Slowest relaxation of a stirred mixture of 4 species

N particles react by
2A ⇌ A + D, k = 1 forward, 2 back
2A ⇌ C + D, k = 3 forward, 4 back
A + B ⇌ B + C, k = 3 forward, 2 back
A + C ⇌ 2D, k = 1 forward, 6 back
A + D ⇌ 2C, k = 9 forward, 2 back
B + C ⇌ B + D, k = 1 forward, 3 back
at rates k·nn′/N, or k·n(n − 1)/N for like reactants. Bound the master equation's least nonzero decay rate Δ, over all compositions, as N → ∞.

All bounds are rounded outwards (lower ones down, upper ones up).

Write dp/dt = −Hp/N. Detailed balance holds at A:B:C:D = 2:1:3:1, so H is similar to a sum of positive terms hᵢⱼ, one for each pair of particles. It conserves n(B). Two particles: H = [[8,−2,0,−4], [−2,11,−4,0], [0,−9,4,0], [−6,0,0,4]] on AA,AD,CC,CD; H = [[3,−2,0], [−3,3,−3], [0,−1,3]] on AB,BC,BD; H = [[1,−12], [−1,12]] on AC,DD; and H = 0 on any other pair. So a pair term has norm at most 15.069.

Upper bounds. The fractions obey a′ = −7a² − 3ab − ac − 7ad + 2bc + 2c² + 8cd + 6d², b′ = 0, c′ = 3a² + 3ab − ac + 18ad − 3bc + 3bd − 4c² − 4cd + 6d², d′ = 4a² + 2ac − 11ad + bc − 3bd + 2c² − 4cd − 12d². Near an equilibrium, linear observables are eigenfunctions up to an error of order 1/√N, so each nonzero eigenvalue x of the linearized dynamics is at least Δ. Among the species present, its matrix is minus the Jacobian. For absent species it is instead minus the rate matrix of one such particle in that background, which counts as lost when a reaction leaves two of them. A search for equilibria with low x gave these examples. By composition A:B:C:D,
0:1:0:0 has [[3,0,−2,0], [0,0,0,0], [−3,0,3,−3], [0,0,−1,3]], x²(x − 3)(x − 6) = 0, so Δ ≤ 3.
2:0:3:1 has [[38,0,−18,−22], [0,0,0,0], [−27,0,30,−36], [−11,0,−12,58]]/6, x²(x² − 21x + 109) = 0, so Δ ≤ (21 − √5)/2 ≤ 9.382.
2:6:3:1 has [[56,0,−30,−22], [0,0,0,0], [−45,0,48,−54], [−11,0,−18,76]]/12, x²(4x² − 60x + 223) = 0, so Δ ≤ (15 − √2)/2 ≤ 6.793.
2:1:3:1 has [[41,0,−20,−22], [0,0,0,0], [−30,0,33,−39], [−11,0,−13,61]]/7, x²(49x² − 945x + 4518) = 0, so Δ ≤ (135 − 3√17)/14 ≤ 8.760.
2:2:3:1 has [[44,0,−22,−22], [0,0,0,0], [−33,0,36,−42], [−11,0,−14,64]]/8, x²(4x − 33)(4x − 39) = 0, so Δ ≤ 33/4.

Lower bounds. H² sums products of pair terms that coincide (≥ 0), share one particle (T) or are disjoint (R ≥ 0). If T + tR ≥ κH for n particles and some fixed t, averaging over the n-subsets of N particles gives T + tR(n − 3)/(N − 3) ≥ κH(N − 2)/(n − 2). For large N the left side is at most H², so Δ ≥ κ/(n − 2). For n = 3, κ is the least generalized eigenvalue away from the zero mode. On the classes of connected states on which H acts:
AAA,AAC,AAD,ACC,ACD,ADD,CCC,CCD,CDD,DDD: H = [[24,0,−4,0,−4,0,0,0,0,0], [0,10,0,0,−2,−12,0,−8,0,0], [−6,0,30,−4,0,−4,0,0,−8,0], [0,0,−18,6,0,0,0,0,−12,0], [−18,−2,0,0,16,0,−12,0,0,−36], [0,−2,−2,0,0,34,0,−4,0,0], [0,0,0,0,−9,0,12,0,0,0], [0,−6,0,0,0,−18,0,12,0,0], [0,0,−6,−2,0,0,0,0,20,0], [0,0,0,0,−1,0,0,0,0,36]], T = [[396,8,−140,8,−112,16,48,0,32,144], [36,58,24,0,−14,−228,0,−32,0,72], [−210,8,638,−68,16,−180,0,8,−256,0], [54,0,−306,54,0,72,0,0,−12,0], [−504,−14,48,0,262,24,−156,0,0,−1404], [12,−38,−90,8,4,782,0,−108,0,0], [162,0,0,0,−117,0,96,0,0,324], [0,−24,18,0,0,−486,0,132,0,0], [36,0,−192,−2,0,0,0,0,236,0], [18,2,0,0,−39,0,12,0,0,864]], κ = −1.875
AAB,ABC,ABD,BCC,BCD,BDD: H = [[14,−2,−2,0,−4,0], [−6,7,−3,−4,0,−12], [−2,−1,17,−4,−2,0], [0,−3,−9,10,−3,0], [−6,0,−3,−2,10,−6], [0,−1,0,0,−1,18]], T = [[114,−28,−12,16,−44,48], [−84,42,−6,−32,48,−144], [−12,−2,150,−40,−30,12], [36,−24,−90,66,−24,54], [−66,24,−45,−16,72,−132], [12,−12,3,6,−22,162]], 657κ⁵ − 22634κ⁴ + 291856κ³ − 1734426κ² + 4648725κ − 4379454 = 0, κ = 2.050
ABB,BBC,BBD: H = [[6,−4,0], [−6,6,−6], [0,−2,6]], T = [[30,−24,12], [−36,36,−36], [6,−12,24]], (κ − 3)(κ − 6) = 0, κ = 3
That proves nothing.
For n = 4, t = 1, κ is the least generalized eigenvalue away from the zero mode. On the classes of connected states on which H acts:
the 15 states connected to AAAA: κ = 0.13758
the 10 states connected to AAAB: κ = 8.3851
AABB,ABBC,ABBD,BBCC,BBCD,BBDD: H = [[20,−4,−2,0,−4,0], [−12,13,−6,−8,0,−12], [−2,−2,23,−4,−4,0], [0,−6,−9,16,−6,0], [−6,0,−6,−4,16,−12], [0,−1,0,0,−2,24]], T + R = [[324,−104,−12,48,−88,96], [−312,210,−84,−160,132,−288], [−12,−28,390,−64,−108,48], [108,−120,−144,240,−120,144], [−132,66,−162,−80,252,−408], [24,−24,12,16,−68,408]], κ = 7.0192
ABBB,BBBC,BBBD: H = [[9,−6,0], [−9,9,−9], [0,−3,9]], T + R = [[90,−72,36], [−108,108,−108], [18,−36,72]], (κ − 6)(κ − 12) = 0, κ = 6
So Δ ≥ 0.0687.

Lower bounds on Δ as n grows. Knabe's version uses only the n-particle gap ε and the pair term's norm, and the other columns are κ/(n − 2):
n | largest matrix | gap ε of H ≥ | Knabe (ε − 15.069)/(n − 2) | t = 0 | t = 1 | t = 100 | seconds
3 | 10 | 1.02 | none | fails (≈ −1.9) | fails (≈ −1.9) | fails (≈ −1.9) | 0.03
4 | 15 | 2.822 | none | fails (≈ −0.79) | 0.0687 | 1.21 | 0.04
5 | 21 | 5.232 | none | fails (≈ −0.16) | 0.963 | 3 | 0.05
7 | 36 | 11.65 | none | 0.501 | 1.94 | 3 | 0.1
10 | 66 | 25.33 | 1.28 | 0.826 | 2.948 | 3 | 0.2
15 | 136 | 41.99 | 2.07 | 0.963 | 2.99999 | 2.99999 | 0.4
25 | 351 | 71.99 | 2.47 | 1.03 | 2.99999 | 2.99999 | 3

So Δ = 3 exactly. A worst state (uncertified) at n = 25, t = 100 has mean composition 1:96:≈0:3%, against 0:100:0:0% for the best equilibrium above.